Weighted clusters for the mixed-spin (1/2, 1) XY model on a bond-depleted square lattice, J = (1, 1, 1, 1), Δ = 0

Spins 1/2 (A and C sites) and 1 (B sites) sit on an infinite square lattice with 1/8 of its bonds removed. Its 2D cell has four sites (A1, A2, B, C), and A1(1,0) is A1 shifted by (1,0) cells. Each cell's seven bonds form four symmetry classes:
class 1, J₁ = 1: A1–A1(1,0), A2–A2(1,0) (making chains)
class 2, J₂ = 1: B–B(1,0) (making chains)
class 3, J₃ = 1: A1–C, A2–C(0,1) (making three-site paths)
class 4, J₄ = 1: A1–B, A2–B (making three-site paths)
H = Σ J (SˣᵢSˣⱼ + SʸᵢSʸⱼ + Δ SᶻᵢSᶻⱼ) counts each bond once, with Δ = 0 and ħ = 1. Bound the ground-state energy per site, e.

Bounds are rounded outwards (lower ones down, upper ones up), and the levels in the term-by-term sum down. Unless stated otherwise, gaps and percentages come from the printed numbers.

Let t₁, t₂, t₃, t₄ be the means of ⟨SˣSˣ + SʸSʸ⟩ over each class and z₁, z₂, z₃, z₄ those of ⟨SᶻSᶻ⟩ over each class. Then e = 0.5 t₁ + 0.25 t₂ + 0.5 t₃ + 0.5 t₄. One bond splits by its total Sᶻ, with levels −0.5, 0.5, 0 in classes 1 and 3; ±√2, 0, −1, 1, 0 in class 2; ±√0.5, 0 in class 4. Term by term, e ≥ −0.5 − (1/4) × 1.4143 − (1/2) × 0.7072 > −1.2072.

Any state bounds e from above. These repeat a unit along the given cell vectors, perhaps with commuting or disjoint gates on top, so that interval arithmetic can evaluate them on the infinite lattice.
optimized unit | repeated by | e ≤
eight unentangled spins | (2,0) (0,1) | −0.75 + 10⁻⁶
eight spins with 14 commuting gates exp(−iθSᶻSᶻ), one a bond, in local axes | (2,0) (0,1) | −0.7950
one 12-site and one 4-site cluster | (4,0) (2,−1) | −0.7846
two 12-site clusters joined by four 4-site, two 3-site and one 2-site gate | (6,0) (0,1) | −0.7996

For Anderson's cluster bound, spread one cell's total couplings, 2 for t₁, 1 for t₂, 2 for t₃, 2 for t₄, 0 for z₁, 0 for z₂, 0 for z₃ and 0 for z₄, over the matching terms in a cluster, to make an operator W. Averaged over its symmetry copies, ⟨W⟩ = 4e in the ground state, so e ≥ λ/4 for its lowest eigenvalue λ. The weights can be tuned, and other terms added with weights that cancel over equivalent places, since neither changes that average. These are five of 32 clusters tried with tuned weights, each the best trade-off of bound and simplicity in its size range, except IV, picked as a weaker contrast:
I, A1 with its four neighbours and two further sites: A1, B, C, A1(1,0), A1(−1,0), B(1,0), B(−1,0)
II, A1 with its four neighbours and four further sites: A1, B, C, A2(0,−1), A2, A1(1,0), A1(−1,0), B(1,0), B(−1,0)
III, A1 with its four neighbours and five further sites: A1, B, C, A2, A1(1,0), A1(−1,0), B(1,0), B(−1,0), C(1,0), C(−1,0)
IV, a class-2 bond with four of its six neighbours and four further sites: B, B(1,0), A1, A2, A1(1,0), A2(1,0), C, C(1,0), C(0,1), C(1,1)
V, B with its four neighbours and eight further sites: B, A1, A2, B(1,0), B(−1,0), C, C(0,1), A1(0,1), A2(0,−1), A1(1,0), A1(−1,0), A2(1,0), A2(−1,0)

The table has certified lower bounds on e, with the number of free weights in brackets. The gap is from a row's best bound to the best trial state's energy, relative to that energy's magnitude, 0.7996.
cluster | sites | bonds by class | equal weights | tuned weights | added one- and two-site terms | added three-site terms | gap | seconds
I | 7 | 2+2+1+3 | −0.8867 | −0.8588 (2) | −0.8582 (5) | −0.8581 (11) | 7.3% | 0.7
II | 9 | 2+2+2+4 | −0.8777 | −0.8428 (6) | −0.8415 (11) | −0.8414 (25) | 5.2% | 2
III | 10 | 2+2+3+4 | −0.8482 | −0.8392 (6) | −0.8354 (17) | −0.8354 (45) | 4.5% | 3
IV | 10 | 2+1+4+4 | −0.8700 | none free | none free | none free | 8.8% | 0.1
V | 13 | 4+2+4+6 | −0.8656 | −0.8337 (4) | −0.8327 (9) | not run | 4.1% | 11
On V, tuned weights close 48% of the gap from −0.8656 and added one- and two-site terms 1.5%. The 9 sites of II beat the 10 of IV by 0.0286.

Number the sites of III from 1 to 10. Each row's terms share its weight evenly.
for | terms | equal weight | mean in a ground state of that W | tuned weight
t₁ | 1–5, 1–6 | 2 | −0.278 | 2
t₂ | 2–7, 2–8 | 1 | −1.119 | 1
t₃ | 1–3 | 2/3 | −0.302 | 0.5
t₃ | 5–9, 6–10 | 4/3 | −0.326 | 1.5
t₄ | 1–2 | 0.5 | −0.497 | 2.1
t₄ | 2–4 | 0.5 | −0.578 | 0.2
t₄ | 5–7, 6–8 | 1 | −0.544 | −0.3
z₁ | 1–5, 1–6 | 0 | −0.050 | 0
z₂ | 2–7, 2–8 | 0 | −0.153 | 0
z₃ | 1–3 | 0 | −0.060 | 1.1
z₃ | 5–9, 6–10 | 0 | −0.083 | −1.1
z₄ | 1–2 | 0 | −0.042 | −1.1
z₄ | 2–4 | 0 | −0.090 | 0.3
z₄ | 5–7, 6–8 | 0 | −0.078 | 0.8
Equal weights let t₄ be −0.578 on 2–4 but −0.497 on the equivalent 1–2. Tuning gives these two terms the weights 0.20 and 2.1, and both means become −0.536 in a mixture of the tuned W's lowest states. For total Sᶻ = 1/2, 3/2, 5/2, 7/2, 9/2, W's lowest levels are −3.3576, −3.2810, −3.1113, −2.8094, −2.2948, and no other sector goes below the least of them. With these rounded weights, interval Cholesky factorization proves W ≥ −3.3576, so e ≥ −0.8394. The table's −0.8392 comes from a separate certificate, with the weights tuned to seven decimals.

That optimum still tells apart operators that the lattice makes equivalent. Added terms equalize the sets (a), (b) and (c) in turn, each the best of up to four tried, using four of the eleven further free weights.
set | added terms | mean just before its turn | weight
(a) | SˣSˣ + SʸSʸ on 1–7, 1–8 | 0.497 | −0.3
(a) | SˣSˣ + SʸSʸ on 2–5, 2–6 | 0.484 | 0
(a) | SˣSˣ + SʸSʸ on 4–7, 4–8 | 0.516 | 0.3
(b) | SˣSˣ + SʸSʸ on 1–9, 1–10 | 0.237 | −0.5
(b) | SˣSˣ + SʸSʸ on 3–5, 3–6 | 0.250 | 0.5
(c) | SˣSˣ + SʸSʸ on 2–9, 2–10 | −0.482 | 0.2
(c) | SˣSˣ + SʸSʸ on 3–7, 3–8 | −0.517 | −0.2
The 14 earlier weights are now 2, 1, 1.9, 0.1, 1.5, 0.6, −0.1, 0, 0, −0.3, 0.3, −0.2, −0.2, 0.4. With this rounding, W ≥ −3.3472, so e ≥ −0.8368, a gain of 0.0026. With unrounded weights, the three steps bring 42%, 24% and 34% of the gain. The table's −0.8354 comes from a separate certificate, with all 17 free weights tuned to seven decimals.

The best lower bound is the table's entry for V with added one- and two-site terms, whose certificate isn't printed. So −0.8327 ≤ e ≤ −0.7996, which is 0.0496 to 0.0827 below the unentangled state's −0.75. Quantum Monte Carlo on 960 sites at temperature 1/20 gives an uncertified −0.8070 ± 0.0002, 78% of the way from the lower bound to the upper.
uncertified mean | optimum of cluster V | best trial state | difference × coefficient in e
t₁ | −0.2792 | −0.2636 | 0.0078
t₂ | −1.1054 | −1.0615 | 0.0110
t₃ | −0.3022 | −0.2825 | 0.0099
t₄ | −0.5312 | −0.5224 | 0.0044
z₁ | −0.0366 | −0.0297 | 0.0000
z₂ | −0.1266 | −0.1077 | 0.0000
z₃ | −0.0603 | −0.0459 | 0.0000
z₄ | −0.0631 | −0.0503 | 0.0000
The last column adds up to 0.0331, which is cluster V's gap.

Retuning cluster III, without added terms, at other values of Δ gives these bounds, beside some of its uncertified means:
Δ | e ≥ | z₁ | z₂ | z₃ | z₄
−0.6 | −0.7783 | −0.03 | −0.11 | −0.04 | −0.05
−0.4 | −0.7962 | −0.03 | −0.12 | −0.05 | −0.05
−0.2 | −0.8165 | −0.03 | −0.13 | −0.06 | −0.06
0.2 | −0.8647 | −0.04 | −0.16 | −0.08 | −0.07
0.4 | −0.8933 | −0.04 | −0.18 | −0.09 | −0.08
0.8 | −0.9667 | −0.06 | −0.27 | −0.11 | −0.13
Used as a trial state at another Δ, the original ground state has energy e + (0.5 z₁ + 0.25 z₂ + 0.5 z₃ + 0.5 z₄)(Δ), which can't be below that row's bound. Since e ≤ −0.7996, Δ = 0.8 gives 0.5 z₁ + 0.25 z₂ + 0.5 z₃ + 0.5 z₄ ≥ (−0.9667 + 0.7996)/0.8 ≥ −0.209 and Δ = −0.6 gives 0.5 z₁ + 0.25 z₂ + 0.5 z₃ + 0.5 z₄ ≤ (−0.7783 + 0.7996)/(−0.6) ≤ −0.035.